Bounds on the strength of the ²B₁ → ²A₂ line of the pentadienyl radical

The pentadienyl radical, C₅H₇, is the planar all-trans zigzag CH₂–CH–CH–CH–CH₂, numbered 1 to 5 in that order. Its chain bonds lie in the yz plane at ±30° to +y, with the even atoms towards +z, and all its angles are 120°. Its bonds, and their symmetric copies, are C1–C2 = 1.37, C2–C3 = 1.42 and C–H = 1.09 Å. Ĥ is the Coulomb Hamiltonian of 5 π electrons (32 more are frozen) in 5 orbitals: π₁² π₂² π₃¹ of Hartree–Fock (ROHF) in cc-pVDZ, and the 2 virtual π combinations closest to the STO-3G space. Its rounded integrals define a finite-basis problem, not the continuum one. Energies are in mEh, with totals counted from E(ROHF) = −193.351 Eh. The spin-averaged Fock levels are π₁ −445 (25% each on C2 and C4), π₂ −360 (26% each on C1 and C5), π₃ −97 (57% on C3), π₄ 272 (26% each on C2 and C4) and π₅ 390 (25% each on C2 and C4). Percentages are uncertified weights of orbitals on atoms and, below, of vectors in excitations i → a of the ROHF determinant (only the largest are listed). The active orbitals are then relaxed to minimize the mean energy of the two states below (CASSCF), and keep their names.

ψ₀ is the lowest of 39 ²B₁ states and ψ₁ the lowest of 36 ²A₂ states (in C₂v), ω above it. Bound T = |⟨ψ₁|Σy|ψ₀⟩|, with the sum over electrons, in bohr, and this component's oscillator strength f = ⅔ωT² (ω in Eh), given sharp floors under the next level of each symmetry. The trial pairs φ₀, φ₁ start from the determinant with ROHF's occupations and its best combination of single excitations (rank 0/1), and are improved by the Ritz method in their Krylov spaces. Bounds are rounded outwards. Widths are taken from the printed bounds; other table entries, intermediate steps and diagnostics use unrounded values.

As an exception, the bounds on f come from the printed ones on T and ω. The sines s₀ and s₁ and the margin e are rounded up, and the percentage after “at least” down.

ψ₁ is 39% π₂ → π₃, 31% π₃ → π₄ and 11% π₁ → π₄. The second levels, rounded down and proved by untimed Cholesky factorizations, are β = 92 for ²B₁ (39% π₁ → π₃) and 215 for ²A₂ (19% π₂² → π₃ π₄). Filling the highest eigenvalues of y in these orbitals, 4.65, 2.32 and 0, with 5 electrons gives ‖Σy‖ ≤ 14.0.

A trial state with mean energy E and spread σ is within an angle tan θ ≤ σ/(β − E) of its target; call the resulting sines s₀ and s₁. Let t = |⟨φ₁|Σy|φ₀⟩|, and let Δ_j = √(‖Σy φ_j‖² − t²) be the size of whatever else the operator makes of φ_j. Splitting each ψ along and across its φ, Cauchy–Schwarz puts T within e = s₁Δ₀ + s₀Δ₁ + s₀s₁‖Σy‖ of t cos θ₀ cos θ₁.

At Krylov 8, tan θ₀ ≤ 1.316/(92 + 66.6843) and tan θ₁ ≤ 0.4805/(215 − 33.5657), so s₀ = 0.00830 and s₁ = 0.00265. There t = 0.1049, Δ₀ = 2.41 (45% π₃ → π₄ and 38% π₂ → π₃) and Δ₁ = 2.18 (41% π₂ → π₄ and 21% π₁ → π₃). So e = 0.00265×2.41 + 0.00830×2.18 + 0.00830×0.00265×14.0 ≈ 0.0248, and T lies between 1.0000×0.1049 − e and 0.1049 + e, in [0.080, 0.130]. Temple's corrections σ²/(β − E) are 0.0109 and 0.00127, which put ω in [100.248, 100.261] about E₁ − E₀ = 100.2500.
trial pair | dimensions | ms | t | Δ₀ | Δ₁ | s₀ | s₁ | T | ω | f
rank 0/1 | 1/6 | 0.3 | 0.1839 | 3.30 | 2.78 | 0.904 | 0.761 | [0, 15] | [−108, 474] | ≤ 72
Krylov 2 | 2/2 | 0.3 | 0.1529 | 2.79 | 2.43 | 0.474 | 0.353 | [0, 4.7] | [70, 139] | [0, 2.1]
Krylov 4 | 4/4 | 0.6 | 0.1154 | 2.37 | 2.19 | 0.136 | 0.0607 | [0, 0.68] | [98.6, 102.3] | [0, 0.032]
Krylov 6 | 6/6 | 1 | 0.1055 | 2.38 | 2.17 | 0.0539 | 0.0252 | [0, 0.31] | [100.05, 100.63] | [0, 0.0065]
Krylov 8 | 8/8 | 1 | 0.1049 | 2.41 | 2.18 | 0.00830 | 0.00265 | [0.080, 0.130] | [100.248, 100.261] | [0.00042, 0.00113]
Krylov 12 | 12/12 | 2 | 0.1059 | 2.42 | 2.18 | 0.000131 | 7.13×10⁻⁵ | [0.10544, 0.10636] | [100.251, 100.252] | [0.000743, 0.000757]

At Krylov 12, 62% of e comes from the lower state's angle alone; the upper state is 181 below its β, and the lower one 159. T's interval, of first order in the errors, is 0.87% of its middle wide, while ω's, of second order, is 0.0010%. This space has no diffuse or outer correlating orbitals, so the real line can lie far from the model's. The starting pair gives f = 0.00175, at least 131% too high.

Varying C1–C2, with new orbitals, Krylov 12 gives:
C1–C2 | upper state | s₀ | s₁ | T | ω
1.20 Å | 38% π₂ → π₃ and 28% π₃ → π₄ | 7.36×10⁻⁵ | 0.000278 | [0.1076, 0.1093] | [155.817, 155.818]
1.37 Å | 39% π₂ → π₃ and 31% π₃ → π₄ | 0.000131 | 7.13×10⁻⁵ | [0.10544, 0.10636] | [100.251, 100.252]
1.50 Å | 40% π₂ → π₃ and 34% π₃ → π₄ | 0.000213 | 0.000364 | [0.0922, 0.0950] | [70.929, 70.930]
1.60 Å | 39% π₂ → π₃ and 35% π₃ → π₄ | 0.000247 | 0.000552 | [0.0764, 0.0801] | [54.199, 54.200]

So T falls at each step from 1.20 Å to 1.60 Å. The energy ω falls at each step from 1.20 Å to 1.60 Å.